Three lower bounds compared for a sech-type well on the line

A particle on the line has H = −d²/dx² + V with V = −8 sech²x + 6 sech⁴x (ħ²/2m = 1). E₀ is its lowest energy. Bound E₀ by a solvable potential, by a factorization and by Temple's inequality.

Bounds are rounded outwards (lower ones down, upper ones up). Gaps, percentages and ratios of misses come from the rounded numbers as printed.

The ground state has no node, so work among even states. Put y = sech²x ∈ (0, 1], so that y′ = −2y tanh x, tanh²x = 1 − y and V = 6y² − 8y.

The Pöschl–Teller potential V₀ = −2y has levels eₙ = −(1 − 2n)² for n < 1/2, and a continuum from 0. Since
  V − V₀ + 3/2 = 3/2 − 6y + 6y² = 6(y − 1/2)² ≥ 0
min–max gives E₀ ≥ −1 − 3/2 = −5/2.

For real W(x), integrating ‖ψ′ + Wψ‖² by parts gives H = A†A + U, with A = d/dx + W and U = V + W′ − W². As A†A ≥ 0, E₀ ≥ inf U, and a number lies under U if the difference can be written with no negative term. With W = (a + by) tanh x, U = −a² + (a² − 2ab + a − 2b − 8)y + (2ab − b² + 3b + 6)y² + b²y³, and inf U is largest near a = 1.37 and b = −1.16. For W = (34/25 − 29y/25) tanh x,
  W′ = 92y/25 − 87y²/25 and W² = 1156/625 − 3128y/625 + 2813y²/625 − 841y³/625
  U = −1156/625 + 428y/625 − 1238y²/625 + 841y³/625
  U + 189/100 = (y − 3/4)²(47/1250 + 841y/625) + (77/4000 − 157y/10000) ≥ 0
so E₀ ≥ −189/100 = −1.89.

Let E₁ be the bottom of the rest of the spectrum in this sector. The Pöschl–Teller potential V₀ = −6y has levels eₙ = −(2 − 2n)² for n < 1, and a continuum from 0. Since
  V − V₀ + 1/6 = 1/6 − 2y + 6y² = 6(y − 1/6)² ≥ 0
min–max gives E₁ ≥ −1/6. If E₁ ≥ ρ, then (H − E₀)(H − ρ) ≥ 0, so a state of mean energy η < ρ and variance σ² gives Temple's bounds η − σ²/(ρ − η) ≤ E₀ ≤ η.

For ψ = φ = sech x, (H + 1)ψ = (6y² − 6y)φ. Averaging over the normalized φ², ⟨yⁿ⁺¹⟩/⟨yⁿ⟩ = 2(n + 1)/(2n + 3), so ⟨y⟩ = 2/3, ⟨y²⟩ = 8/15, ⟨y³⟩ = 16/35 and ⟨y⁴⟩ = 128/315. Then
  (ψ, (H + 1)ψ) = ⟨−6y + 6y²⟩ = −4 + 16/5 = −4/5
  ‖(H + 1)ψ‖² = ⟨36y² − 72y³ + 36y⁴⟩ = 96/5 − 1152/35 + 512/35 = 32/35
so η = −1 − 4/5 = −9/5 and σ² = 32/35 − (4/5)² = 48/175. Thus E₀ ≥ −9/5 − (48/175)/(−1/6 + 9/5) = −675/343 > −1.968.

So −1.890 ≤ E₀ ≤ −1.800, a gap of 11% of the zero-point energy (0.833). Numerically (uncertified) E₀ ≈ −1.8336. On the same scale the lower bounds −2.500, −1.890 and −1.968 miss it by 80%, 6.8% and 16%, and the upper by 4.0%. Here the factorization comes 0.1344/0.0564 ≈ 2.4 times closer than Temple's inequality.